Boundary terms in a cluster bound for the symmetric periodic Anderson model on the diamond lattice at n = 2

Spin-½ electrons move on an infinite three-dimensional lattice with sites A and B in each cell. Each site i also has a second orbital, labelled i′. Each cell's bonds, with the far end's cell offset in brackets, are A–B, B–A(1,0,0), B–A(0,1,0), B–A(0,0,1). Each site has four bonds.

  H = −Σ_bonds t T_ij + Σ_sites [(U₂/2) q_i′² − v T_ii′],

with T_ij = Σ_σ (c†_iσ c_jσ + h.c.) and q_i = n_i − 1. Here t = 1, U₂ = 2 and v = 1. There are n = 2 electrons per site, or 4 per cell, and e is the ground-state energy per site.

Take the cluster A000 B000 A001, with sites numbered 1 to 3 in that order. Sites are named by position, so B100 is site B of cell (1,0,0). Which equalities between the means of equivalent operators raise its lower bound on e most, starting from equal weights?

Bounds are rounded outwards (lower ones down, upper ones up). Gaps and percentages come from the printed numbers.

Averaging a ground state over the lattice's symmetries keeps its energy and gives equivalent terms equal means. All sites are equivalent. So if a cluster operator h has the same total coefficient, for each type of term, as one cell of H, then 2e = ⟨h⟩, which is at least the lowest level λ of h over all sectors of particle number and Sᶻ. Particle–hole symmetry makes a chemical potential unnecessary. A cluster's means refer to the lowest state of h, or to a mixture if there are several. The cluster has the bonds 12 23. Equal weights give
  h = −(2/3)(T_11′ + T_22′ + T_33′) − 2(T_12 + T_23) + (2/3)(q_1′² + q_2′² + q_3′²),
and e ≥ −3.4677. The largest sector has 400 states. Some of the means that should agree are (uncertified)
  q_1′² 0.265, q_2′² 0.106;
  T_11′ 1.244, T_22′ 0.586.

Upper bounds come from trial states. Uncorrelated sites, filled at random so as to minimize just the on-site terms, have energy about −1.5616. A Hartree–Fock state (local spins up to 0.32 per orbital, hardly any net spin) gives e ≤ −2.3140. Separate rods holding 5/8 of the bonds, in matrix-product states of bond dimension 50, give e ≤ −2.0951. A gap is the distance from a lower bound to −2.3140, relative to the energy −1.5616 + 2.3140 = 0.7524 gained over the uncorrelated sites.

If operators F and G are equivalent in the lattice, a multiple of F − G may be added to h, and the best one forces ⟨F⟩ = ⟨G⟩. Below, operators are averaged over the permutations generated by (1 3). We write S_i for the spin at i, X_ij = Σ_σ (c†_iσ c_jσ + h.c.)(n_i,−σ − ½), Y_ij = Σ_σ (c†_iσ c_jσ + h.c.)(n_i,−σ − n_j,−σ)² and R_kij = c†_k↑ c†_k↓ (c_i↓ c_j↑ + c_j↓ c_i↑) + h.c. For the five types of operator whose means disagree most, among simple ones on up to three orbitals, imposing just the most violated relation gives
  T_11′ − T_22′, with mean 0.658: e ≥ −3.2851;
  Y_11′ − Y_22′, with mean 0.612: e ≥ −3.2652;
  q_2² T_11′ − q_1² T_22′, with mean 0.367: e ≥ −3.3297;
  R_11′2 − R_212′, with mean 0.217: e ≥ −3.3822;
  q_2 T_12′ − q_1 T_1′2, with mean 0.217: e ≥ −3.3955.
Each step below makes such trials and keeps the best, reoptimizing all coefficients. An arrow is a translation, and ~ another symmetry.
step | F | G | their sites | ⟨F⟩, ⟨G⟩ before | both after | lower bound | its rise as a share of the starting gap
1 | Y_11′ | Y_22′ | A000 ~ B000 | 0.953, 0.341 | 0.532 | −3.2652 | 18%
2 | X_2′1 | X_1′2 | B000 A000 ~ A000 B000 | 0.183, 0.022 | 0.105 | −3.2304 | 3.0%
3 | T_11′ | T_22′ | A000 ~ B000 | 0.908, 0.726 | 0.902 | −3.2039 | 2.3%
4 | q_2′² | q_1′² | B000 ~ A000 | 0.260, 0.134 | 0.149 | −3.1755 | 2.5%
5 | R_11′2 | R_212′ | A000 B000 ~ B000 A000 | 0.272, 0.249 | 0.255 | −3.1739 | 0.1%
6 | S_1·S_2′ | S_1′·S_2 | A000 B000 ~ A000 B000 | 0.048, 0.022 | 0.021 | −3.1732 | 0.1%
7 | q_2 T_12′ | q_1 T_1′2 | B000 A000 ~ A000 B000 | −0.253, −0.263 | −0.255 | −3.1730 | 0.02%

At step 2 the largest mismatch, 0.172 between q_1′² T_12 and q_2′² T_12, would have gained 0.0159, against 0.0348 for the one kept. Steps 1, 2, 5, 6 and 7 bring in operators that h did not contain. Rounded to three decimals, which removes step 1, the final certificate adds to h
  1.31(X_2′1 − X_1′2) + 1.181(T_11′ − T_22′) + 1.251(q_2′² − q_1′²) + 0.225(R_11′2 − R_212′) + 0.065(S_1·S_2′ − S_1′·S_2) + 0.113(q_2 T_12′ − q_1 T_1′2).
With 0, 1, 2, … electrons the lowest levels are about 2.00, −2.19, −5.93, −6.23, −6.303, −6.346, −6.346, −6.346, −6.303, −6.23, −5.93, −2.19, 2.00. The proved minimum gives e ≥ −6.3460/2 = −3.1730.

Optimizing the weights of H's terms imposes 2 relations and gives −3.2555. Whole families (on any orbitals, primed or not), with P_ij = c†_i↑ c†_i↓ c_j↓ c_j↑ + h.c. and S_ij = ½ c†_i σ c_j + h.c. (σ being the Pauli matrices), add to that:
family | more relations | lower bound | share of that gap closed
+ X_ij | 2 | −3.1760 | 8.4%
+ q_k² T_ij | 4 | −3.2050 | 5.4%
+ S_i·S_j | 2 | −3.2201 | 3.8%
+ q_k² S_i·S_j | 6 | −3.2277 | 3.0%
+ P_ij | 2 | −3.2306 | 2.6%
+ q_i q_j | 2 | −3.2371 | 2.0%
+ Y_ij | 1 | −3.2474 | 0.9%
+ q_i² | 1 | −3.2509 | 0.5%
+ q_i² q_j² | 2 | −3.2537 | 0.2%
+ S_k·S_ij | 2 | −3.2548 | 0.1%
+ the families on up to two orbitals together | 12 | −3.1738 | 8.7%
+ the families on up to three orbitals together | 28 | −3.1718 | 8.9%
The first eight families' largest mismatches at the optimized weights are X_2′1 0.200 against X_1′2 0.007; q_2² T_11′ 0.426 against q_1² T_22′ 0.262; S_2·S_2′ −0.099 against S_1·S_1′ −0.236; q_1² S_2·S_2′ −0.002 against q_2² S_1·S_1′ −0.112; P_1′2 −0.00005 against P_12′ −0.031; q_1′ q_2 −0.00005 against q_1 q_2′ −0.031; Y_11′ 0.674 against Y_22′ 0.543; q_2² 0.496 against q_1² 0.399.
The families R_kij and q_k T_ij, with four relations in all, gain next to nothing alone and have no row. The last row took 0.6 s from a warm start, and the seven chosen relations reach 99.6% of its gain over their starting point.

The gap 0.8578 of the best bound splits among the terms of H by the difference of their uncertified means:
term | coefficient per site | mean in the bound | in the best trial state | part of the gap
q_i′² | 1 | 0.1486 | 0.2921 | 0.144
T_ii′ | −1 | 0.8193 | 1.1813 | −0.362
T_ij | −2 | 1.2505 | 0.7124 | 1.076

Result: −3.1718 ≤ e ≤ −2.3140, a gap of 114%. The lower bound comes from adding the families on up to three orbitals together, by a separate certificate that is not shown.